Grand potential of free fermions on the deltoidal trihexagonal lattice with two types of bond at T = 1/2

The infinite deltoidal trihexagonal lattice has sites A to F in each cell (r₁,r₂). With a bare letter meaning cell 0, the bonds of type 1 are the translates of A–B, A–C, A–F(0,−1), B–D(−1,0), B–E, C–D, C–E(1,−1), D–F and E–F; those of type 2 are the translates of B–E(0,−1), C–E and E–F(−1,0). Spinless fermions hop with the one-particle matrix h, whose elements are −2 on type 1 and −1 on type 2, at zero chemical potential. With Boltzmann's constant 1, bound W = −T ln 2 − Ω, where Ω is the grand potential per site.

Bounds are rounded outwards (lower ones down, upper ones up), and the gaps between them come from the printed numbers.

Over h's eigenvalues ε, Ω = ⟨ε⟩/2 − T⟨ln 2cosh(ε/2T)⟩. So W is the mean of g(x) = (1/2) ln cosh(√x) over the spectrum of x = h². As a sum of T ln(1 + x/ν²) over Matsubara frequencies ν, g has derivatives of alternating sign. The absolute entries of h map the site weights (4, 5, 5, 4, 6, 5) to (30, 34, 34, 30, 45, 34), at most 15/2 times as much, so x ≤ 225/4.

Summing the squares in a row of hᵏ gives the diagonal of h²ᵏ.
At A and D, h²: 3×2² = 12; h⁴: 12² + 3×6² + 3×4² = 300; h⁶: 3×50² + 3×20² + 3×14² + 3×12² + 3×6² = 9828; h⁸: 300² + 3×234² + 3×168² + 6×52² + 3×48² + 3×36² + 6×12² = 366828.
At B, C and F, h²: 3×2² + 1² = 13; h⁴: 13² + 4×6² + 2×4² + 2×2² + 2×1² = 355.
At E, h²: 3×2² + 3×1² = 15; h⁴: 15² + 6×6² + 6×2² = 465; h⁶: 3×56² + 3×43² + 6×18² + 9×4² + 9×2² = 17079; h⁸: 465² + 6×234² + 6×140² + 6×48² + 12×12² + 6×8² + 6×4² = 678393.

For k = 0, 1, …, the moments mₖ = ⟨xᵏ⟩ begin 1, 13, 355, 12245, 470683, 19247853, 819090643, 35835484677. The means of (225/4 − x)xᵏ begin 173/4, 1505/4, 30895/4, 872393/4, 28912263/4, 1054404353/4.

A Gauss, Radau or Lobatto rule replaces the spectrum by a few weighted nodes with the same moments up to order K, fixing none, one or both ends of x's range as nodes. The others are the roots of a polynomial that is orthogonal under the weight which vanishes at those ends. The rule integrates a Hermite interpolant of g, whose remainder has one sign, so rules with a node at 0 give lower bounds and the others upper bounds.
K = 1: Lobatto gives (173/225) g(0) + (52/225) g(225/4), so W ≥ 0.786.
   Gauss gives g(13), so W ≤ 1.457.
K = 2: Radau gives (186/355) g(0) + (169/355) g(355/13), so W ≥ 1.078.
   Radau gives 0.9096 g(1505/173) + 0.09044 g(225/4) ≈ 1.0274 + 0.3078, so W ≤ 1.336.
K = 3: Lobatto gives 0.44305 g(0) + 0.51309 g(6179/301) + 0.043861 g(225/4) ≈ 0 + 0.9846 + 0.1493, so W ≥ 1.133.
   Gauss, from the roots of 93x² − 3815x + 16580, gives 0.7412 g(4.941) + 0.2588 g(36.08) ≈ 0.571 + 0.688, so W ≤ 1.259.
K = 4: Radau, from the roots of 4145x² − 221488x + 2144055, gives 0.3434 g(0) + 0.49036 g(12.697) + 0.16627 g(40.738) ≈ 0 + 0.7039 + 0.4730, so W ≥ 1.176.
   Radau, from the roots of x² − 33.90697x + 116.3872, gives 0.673485 g(3.87551) + 0.304233 g(30.0315) + 0.02228 g(225/4) ≈ 0.43601 + 0.72818 + 0.07583, so W ≤ 1.241.
K = 5: Lobatto, from the roots of x² − 46.20x + 368.7, gives 0.3032 g(0) + 0.47855 g(10.26) + 0.20611 g(35.94) + 0.012136 g(225/4) ≈ 0 + 0.601 + 0.546 + 0.041, so W ≥ 1.188.
   Gauss, from the roots of 368093x³ − 24677098x² + 395838841x − 892833928, gives 0.57126 g(2.688) + 0.31546 g(20.65) + 0.11328 g(43.70) ≈ 0.2809 + 0.6074 + 0.3352, so W ≤ 1.224.

Gaps are relative to the last row's midpoint, W ≈ 1.21, and some odd K are skipped.
K | W ≥ | W ≤ | gap/W
6 | 1.199 | 1.219 | 1.7%
7 | 1.203 | 1.215 | 0.99%
8 | 1.2066 | 1.2129 | 0.52%
10 | 1.2089 | 1.2110 | 0.17%
12 | 1.20967 | 1.21041 | 0.061%
14 | 1.20993 | 1.21020 | 0.022%
16 | 1.210022 | 1.210117 | 0.0079%
18 | 1.210053 | 1.210089 | 0.0030%
20 | 1.210064 | 1.210079 | 0.0012%
These rules and 20 exact moments took 0.4 s. The high-temperature series begins 13/4 − 355/24 + 2449/18 − 8001611/5040 ≈ −1463, with growing terms. At K = 8, knowing only x ≤ 225/2 gives W ≤ 1.2136, and having no ceiling W ≤ 1.2142, which multiply the gap by 1.1 and 1.2.

Now reverse the hopping's sign on the B–D(−1,0) bonds.
At A, h²: 3×2² = 12; h⁴: 12² + 3×6² + 3×4² = 300; h⁶: 3×50² + 20² + 14² + 3×12² + 3×6² + 2×4² + 2×2² = 8676.
At B, h²: 3×2² + 1² = 13; h⁴: 13² + 2×6² + 2×4² + 4×2² + 2×1² = 291; h⁶: 50² + 48² + 34² + 27² + 20² + 18² + 14² + 12² + 2×6² + 5×4² + 5×2² = 7925.
At C, h²: 3×2² + 1² = 13; h⁴: 13² + 3×6² + 2×4² + 3×2² + 2×1² = 323; h⁶: 50² + 48² + 43² + 42² + 18² + 14² + 2×12² + 10² + 6² + 5×4² + 5×2² = 9461.
At D, h²: 3×2² = 12; h⁴: 12² + 6² + 3×4² + 2×2² = 236; h⁶: 2×42² + 34² + 20² + 14² + 12² + 2×10² + 6² + 4×4² + 2×2² = 5732.
At E, h²: 3×2² + 3×1² = 15; h⁴: 15² + 4×6² + 8×2² = 401; h⁶: 56² + 2×48² + 43² + 2×27² + 3×18² + 10² + 6² + 9×4² + 10×2² = 12343.
At F, h²: 3×2² + 1² = 13; h⁴: 13² + 3×6² + 2×4² + 3×2² + 2×1² = 323; h⁶: 56² + 50² + 42² + 27² + 20² + 18² + 12² + 2×10² + 2×6² + 5×4² + 4×2² = 9365.
The moments become 1, 13, 937/3, 8917, 275867, 26824519/3, …, first differing at m₂. With the same K for both models, it takes K = 6 to prove that this lowers Ω, by W ≥ 1.229 against the old bound, W ≤ 1.219.